Certified correlations of the spin-½ XXZ chain with a field along z and a three-spin term

Each site n ∈ ℤ has a spin Sₙ of length ½ (ħ = 1), and

H = Σₙ [SˣₙSˣₙ₊₁ + SʸₙSʸₙ₊₁ + 1.5 SᶻₙSᶻₙ₊₁ − 0.5 Sᶻₙ + 3 (SˣₙSᶻₙ₊₁Sˣₙ₊₂ + SʸₙSᶻₙ₊₁Sʸₙ₊₂)].

Bound the mean of O = SˣₙSᶻₙ₊₁Sˣₙ₊₂ + SʸₙSᶻₙ₊₁Sʸₙ₊₂, averaged over n, in every ground state, and then other correlations.

Bounds are rounded outwards (lower ones down, upper ones up). Widths come from the printed bounds.

The spectrum of O runs from −0.25 to 0.25. A matrix-product state of bond dimension χ = 48 has energy at most U = −0.5811 per site. A ground state of H is a trial state for H + tΣₙO, so if that operator's energy is at least L(t), then t⟨O⟩ ≥ L(t) − U.

For t = −2, that operator is the sum of the translates of

K = 0.5 (Sˣ₁Sˣ₂ + Sʸ₁Sʸ₂) + 0.5 (Sˣ₂Sˣ₃ + Sʸ₂Sʸ₃) + 0.75 Sᶻ₁Sᶻ₂ + 0.75 Sᶻ₂Sᶻ₃ − 0.154 Sᶻ₁ − 0.192 Sᶻ₂ − 0.154 Sᶻ₃ + Sˣ₁Sᶻ₂Sˣ₃ + Sʸ₁Sᶻ₂Sʸ₃.

The sectors of K begin at 0.625 for total Sᶻ = −3/2, −0.598325 for −½, −0.599002 for ½ and 0.125 for 3/2. So ⟨O⟩ ≤ (−0.600 + 0.5811)/(−2) ≤ 0.010.

Averaged over translations, any state's density matrix on S₁…S₇ has equal marginals on its first and last six spins. Minimizing the energy over all such matrices, at round values of t picked with hindsight from the optimization below, gives:

t | L(t) | ⟨O⟩
−1 | −0.542 | ≤ −0.039
−0.5 | −0.562 | ≤ −0.038
−0.2 | −0.5964 | ≤ 0.077
1 | −0.763 | ≥ −0.182
2 | −0.924 | ≥ −0.172
5 | −1.437 | ≥ −0.172

With t optimized for each side, and shown rounded, the interval closes as follows. Each row rests on separate certificates, which are not printed. At infinite t, H drops out, which leaves a bound on O alone, such as an end of its spectrum. Widths are fractions of the operator's spectral range.

cluster | L(0) | best t (lower, upper) | ⟨O⟩ | width | time
S₁S₂S₃ | −0.87501 | ∞, −2.53 | −0.25 to 0.003 | 51% | 0.04 s
S₁…S₄ | −0.751 | ∞, −3.59 | −0.25 to 0.002 | 50% | 0.07 s
S₁…S₅ | −0.685 | 20, −1.18 | −0.176 to −0.022 | 31% | 0.08 s
S₁…S₆ | −0.623 | 7.0, −0.704 | −0.175 to −0.040 | 27% | 0.1 s
S₁…S₇ | −0.621 | 3.0, −0.523 | −0.171 to −0.043 | 26% | 0.3 s

Without any U, S₁…S₇ allows −0.177 to 0.177; with U = −0.395 (χ = 1), −0.177 to 0.045; with U = −0.528 (χ = 2), −0.177 to 0.004; with U = −0.554 (χ = 4), −0.176 to −0.012; with U = −0.5736 (χ = 8), −0.173 to −0.032.

The same method bounds other means. The last two columns, from the density matrix that gives L(0) and from the trial state, are uncertified.

operator | spectral range | proved on S₁…S₇ | width | at L(0) | trial state
SˣₙSˣₙ₊₁ + SʸₙSʸₙ₊₁ | 1 | −0.298 to −0.034 | 26% | −0.162 | −0.144
SᶻₙSᶻₙ₊₁ | 0.5 | −0.132 to 0.001 | 27% | −0.059 | −0.058
Sᶻₙ | 1 | −0.084 to 0.136 | 22% | 0.004 | 0.024
SˣₙSᶻₙ₊₁Sˣₙ₊₂ + SʸₙSᶻₙ₊₁Sʸₙ₊₂ | 0.5 | −0.171 to −0.043 | 26% | −0.123 | −0.113
SᶻₙSᶻₙ₊₂ | 0.5 | −0.132 to 0.054 | 37% | −0.048 | −0.038
SˣₙSˣₙ₊₂ + SʸₙSʸₙ₊₂ | 1 | −0.113 to 0.158 | 27% | 0.028 | 0.006
SᶻₙSᶻₙ₊₃ | 0.5 | −0.085 to 0.061 | 29% | −0.018 | −0.009
SˣₙSˣₙ₊₃ + SʸₙSʸₙ₊₃ | 1 | −0.171 to 0.032 | 20% | −0.095 | −0.064
SᶻₙSᶻₙ₊₄ | 0.5 | −0.076 to 0.078 | 31% | −0.0003 | −0.0002

The signs of ⟨SᶻₙSᶻₙ₊₁⟩, ⟨Sᶻₙ⟩, ⟨SᶻₙSᶻₙ₊₂⟩, ⟨SˣₙSˣₙ₊₂ + SʸₙSʸₙ₊₂⟩, ⟨SᶻₙSᶻₙ₊₃⟩, ⟨SˣₙSˣₙ₊₃ + SʸₙSʸₙ₊₃⟩ and ⟨SᶻₙSᶻₙ₊₄⟩ stay open.